The Neumann gap of a dodecomino

A B · ·
C D · E
F G H I
J K L ·

With ∂ψ/∂n = 0 on the boundary of these 12 unit squares, the continuum −∇² has λ₁ = 0. Bound λ₂. How good are the upper bounds from its area and moments?

Bounds are rounded outwards (lower ones down, upper ones up). Widths and ratios come from the printed bounds.

Let m be the mean of ψ on a square. Over adjacent pairs, Σ(m − m′)² ≤ ∫|∇ψ|², and the variance within the squares is at most ∫|∇ψ|²/π². Adding the variances between and within them gives 1/λ₂ ≤ 1/a + 1/π², where a is the gap of the squares' graph Laplacian.

Dropping AC, CF, JK and KL leaves a tree. Join every pair of squares by its path. By Cauchy–Schwarz, 12/a is at most the largest total length of the paths through one link.

link | smaller side | sizes | each side's summed distances to it | total length
DG | ABCD | 4, 8 | 4, 12 | 4×8 + 8×4 + 4×12 = 112
GH | EHIL | 4, 8 | 4, 12 | 4×8 + 8×4 + 4×12 = 112
BD | AB | 2, 10 | 1, 21 | 2×10 + 10×1 + 2×21 = 72
HI | EI | 2, 10 | 1, 21 | 2×10 + 10×1 + 2×21 = 72
FG | FJ | 2, 10 | 1, 17 | 2×10 + 10×1 + 2×17 = 64
AB | A | 1, 11 | 0, 31 | 11 + 31 = 42
EI | E | 1, 11 | 0, 31 | 11 + 31 = 42
FJ | J | 1, 11 | 0, 27 | 11 + 27 = 38
CD | C | 1, 11 | 0, 23 | 11 + 23 = 34
HL | L | 1, 11 | 0, 23 | 11 + 23 = 34
GK | K | 1, 11 | 0, 19 | 11 + 19 = 30

So a ≥ 3/28 and λ₂ ≥ 0.105. The full Laplacian has the diagonal (2, 2, 3, 3, 1, 3, 4, 3, 2, 2, 3, 2). With 0.254 taken off it, the pivots are 1.75, 1.17, 1.89, 0.724, 0.746, 1.37, −0.820, 3.97, 0.153, 1.54, 2.70, 0.038. Only G's is negative, so a > 0.254 and λ₂ ≥ 0.247. From above, try a bilinear ψ with these corner values:

−15 −15 −14   ·   ·
−13 −12 −12  22  21
 −8  −7  −1  16  20
 −4  −2   4  11  18
 −2   0   5   7   ·

Summed from A to L, ∫|∇ψ|² = (40 + 40 + 156 + 474 + 112 + 136 + 366 + 964 + 264 + 48 + 196 + 160)/6 = 1478/3, ∫ψ² = (6826 + 6340 + 3678 + 2532 + 14092 + 1060 + 264 + 2482 + 9636 + 168 + 208 + 1714)/36 = 12250/9 and ∫ψ = −7/4. Without its mean, ψ gives λ₂ ≤ 0.363. On triangles of diameter h, Crouzeix–Raviart elements with Liu's correction, and conforming linear ones, give these lower and upper bounds:

h | edges | lower | upper | width/upper | time
1 | 81 | 0.282 | 0.368 | 23% | 10 ms
1/2 | 306 | 0.305 | 0.339 | 10% | 20 ms
1/4 | 1188 | 0.315 | 0.328 | 4.0% | 40 ms
1/8 | 4680 | 0.3187 | 0.3237 | 1.5% | 0.2 s (also bounding λ₃ to λ₆)

From the picture's lower left corner, the centroid is (5/3, 11/6), the variances of x and y are 11/9 and 41/36, and their covariance is −5/36. So 4x − 3y, less its mean, gives λ₂ ≤ 0.755, which is 2.3 times the table's 0.3237. The disc of equal area (Szegő–Weinberger) gives 1.8412²π/12 ≤ 0.888, or 2.7 times.